Charge transfer with four strictly correlated electrons on 9 sites of a kagome lattice

A finite lattice model has four electrons, at most one per site. Along two unit vectors at 60°, the sites are A (1,0), B (2,0), C (3,0), D (1,1), E (0,2), F (1,2), G (2,2), H (1,3), J (1,4):

  A B C
   D
  E F G
     H
      J

The softened Coulomb pair energy 200/√(r² + 2) is rounded to w = 115, 89, 82, 67, 60, 53, 52, 47 at squared distances r² = 1, 3, 4, 7, 9, 12, 13, 16. For 0 ≤ x ≤ 0.9 the mean occupations are ρ = A 0.9 − x, B 0.8, C 0.2, D 0.4, E 0.3, F x, G 0.5, H 0.5, J 0.4. A plan is a mixture of configurations (lists of occupied sites) with these means, and V(x) is the least mean repulsion of any plan.

The pair energies are
    B   C   D   E   F   G   H   J
A 115  82 115  89  82  67  60  47
B     115 115  82  89  82  67  52
C          89  67  82  89  67  53
D             115 115  89  82  60
E                 115  82  89  67
F                     115 115  82
G                         115  89
H                             115

Lower bounds. For a potential u on the sites, let c be the least of repulsion minus summed u over the 126 configurations. Averaging over a plan gives V(x) ≥ c + Σ u_i ρ_i(x), a line of slope u_F − u_A. Each u below is optimal at the stated x, and a configuration that attains c is in brackets.
1. At x = 0, u = (82, 122, 63, 117, 65, 84, 69, 54, 0) has c = 554 − 375 = 179 (ABDH) and Σuρ = 311.8 + 2x, so V ≥ 490.8 + 2x.
2. At x = 0.9, u = (20, 67, 34, 82, 56, 118, 78, 70, 0) has c = 488 − 242 = 246 (ACFH) and Σuρ = 202 + 98x, so V ≥ 448 + 98x.
3. Lines 1 and 2 cross at x ≈ 0.45, where u = (62, 95, 55, 110, 77, 111, 85, 63, 0) has c = 550 − 353 = 197 (ABFG) and Σuρ = 283.9 + 49x, so V ≥ 480.9 + 49x.
4. Lines 1 and 3 cross at x ≈ 0.21, where u = (71, 104, 56, 113, 72, 98, 76, 61, 0) has c = 517 − 323 = 194 (ABEG) and Σuρ = 293.6 + 27x, so V ≥ 487.6 + 27x.
5. Lines 2 and 3 cross at x ≈ 0.67, where u = (41, 88, 48, 89, 56, 111, 85, 63, 0) has c = 550 − 325 = 225 (ABFG) and Σuρ = 243.3 + 70x, so V ≥ 468.3 + 70x.
6. Lines 1 and 4 cross at x ≈ 0.13, where u = (71, 104, 56, 106, 65, 84, 69, 54, 0) has c = 517 − 309 = 208 (ABEG) and Σuρ = 281.7 + 13x, so V ≥ 489.7 + 13x.
7. Lines 3 and 4 cross at x ≈ 0.30, where u = (63, 96, 55, 111, 78, 111, 85, 63, 0) has c = 517 − 322 = 195 (ABEG) and Σuρ = 286.3 + 48x, so V ≥ 481.3 + 48x.
8. Lines 2 and 5 cross at x ≈ 0.73, where u = (27, 74, 41, 89, 56, 118, 85, 70, 0) has c = 488 − 256 = 232 (ACFH) and Σuρ = 221.6 + 91x, so V ≥ 453.6 + 91x.

Upper bounds. At both ends, and wherever the highest line changes, a plan attains it:
x = 0: 0.3 ABGJ + 0.2 ABEH + 0.2 ACDH + 0.1 ABDH + 0.1 ABEG + 0.1 BDGJ costs 0.3·452 + 0.2·502 + 0.2·495 + 0.1·554 + 0.1·517 + 0.1·487 = 490.8.
Lines 1 and 6, x = 1.1/11 = 0.1: 0.2 ABEH + 0.2 ACDH + 0.2 BDGJ + 0.1 ABEG + 0.1 ABFJ + 0.1 ABGH + 0.1 ABGJ costs 0.2·502 + 0.2·495 + 0.2·487 + 0.1·517 + 0.1·467 + 0.1·506 + 0.1·452 = 491.
Lines 6 and 4, x = 2.1/14 = 0.15: 0.25 BDGJ + 0.15 ABEH + 0.15 ABFJ + 0.15 ABGH + 0.15 ACDH + 0.1 ABEG + 0.05 ACEH costs 0.25·487 + 0.15·502 + 0.15·467 + 0.15·506 + 0.15·495 + 0.1·517 + 0.05·454 = 491.65.
Lines 4 and 7, x = 6.3/21 = 0.3: 0.4 BDGJ + 0.3 ABFH + 0.2 ACEH + 0.1 ABEG costs 0.4·487 + 0.3·528 + 0.2·454 + 0.1·517 = 495.7.
Lines 7 and 3, x = 0.4: 0.3 ABFH + 0.3 BDGJ + 0.1 ACEG + 0.1 ACEH + 0.1 BDFJ + 0.1 BEGH costs 0.3·528 + 0.3·487 + 0.1·476 + 0.1·454 + 0.1·513 + 0.1·517 = 500.5.
Lines 3 and 5, x = 12.6/21 = 0.6: 0.3 BDFJ + 0.3 BEGH + 0.2 ACFH + 0.1 ABFG + 0.1 BDGJ costs 0.3·513 + 0.3·517 + 0.2·488 + 0.1·550 + 0.1·487 = 510.3.
Lines 5 and 8, x = 14.7/21 = 0.7: 0.3 BDFJ + 0.2 ACFH + 0.2 BEGH + 0.1 BDGH + 0.1 BEFG + 0.1 BFGJ costs 0.3·513 + 0.2·488 + 0.2·517 + 0.1·550 + 0.1·565 + 0.1·509 = 517.3.
Lines 8 and 2, x = 5.6/7 = 0.8: 0.2 BDFJ + 0.2 BEGH + 0.2 BFGJ + 0.1 ACFH + 0.1 BDFH + 0.1 BEFG + 0.1 CDFH costs 0.2·513 + 0.2·517 + 0.2·509 + 0.1·488 + 0.1·583 + 0.1·565 + 0.1·550 = 526.4.
x = 0.9: 0.3 BFGJ + 0.2 BDFH + 0.2 CDFH + 0.1 BEFG + 0.1 BEFJ + 0.1 BEGH costs 0.3·509 + 0.2·583 + 0.2·550 + 0.1·565 + 0.1·487 + 0.1·517 = 536.2.
Mixing neighbouring plans attains it in between, so V is exact throughout. Its greatest sag below its end-to-end chord is 10.77, and relative to that the largest gap was 103% with 2 lines, 19% with 3, 14% with 4 and 4.9% with 5 to 7.

At a kink two potentials are optimal, so their difference stops a combination of counts n from fluctuating:
x | slope | in every optimal plan
0.1 | 2 → 13 | 18n(B) + 11n(AD) + 7n(C) = 29, and also n(ABD) = 2
0.15 | 13 → 27 | 2n(F) + n(DEGH) = 2
0.3 | 27 → 48 | 21n(F) + 17n(G) + 14n(E) + 10n(H) + 8n(J) + 7n(C) + 6n(D) = 31, and also n(CFG) = 1
0.4 | 48 → 49 | n(ABDE) = 2
0.6 | 49 → 70 | 3n(ADE) + n(BC) = 4
0.7 | 70 → 91 | n(FH) − n(C) − 2n(AB) = −1, and also n(AB) = 1
0.8 | 91 → 98 | n(EFHJ) = 2
For any bias b between 27 and 48, V(x) − bx is least at x = 0.3.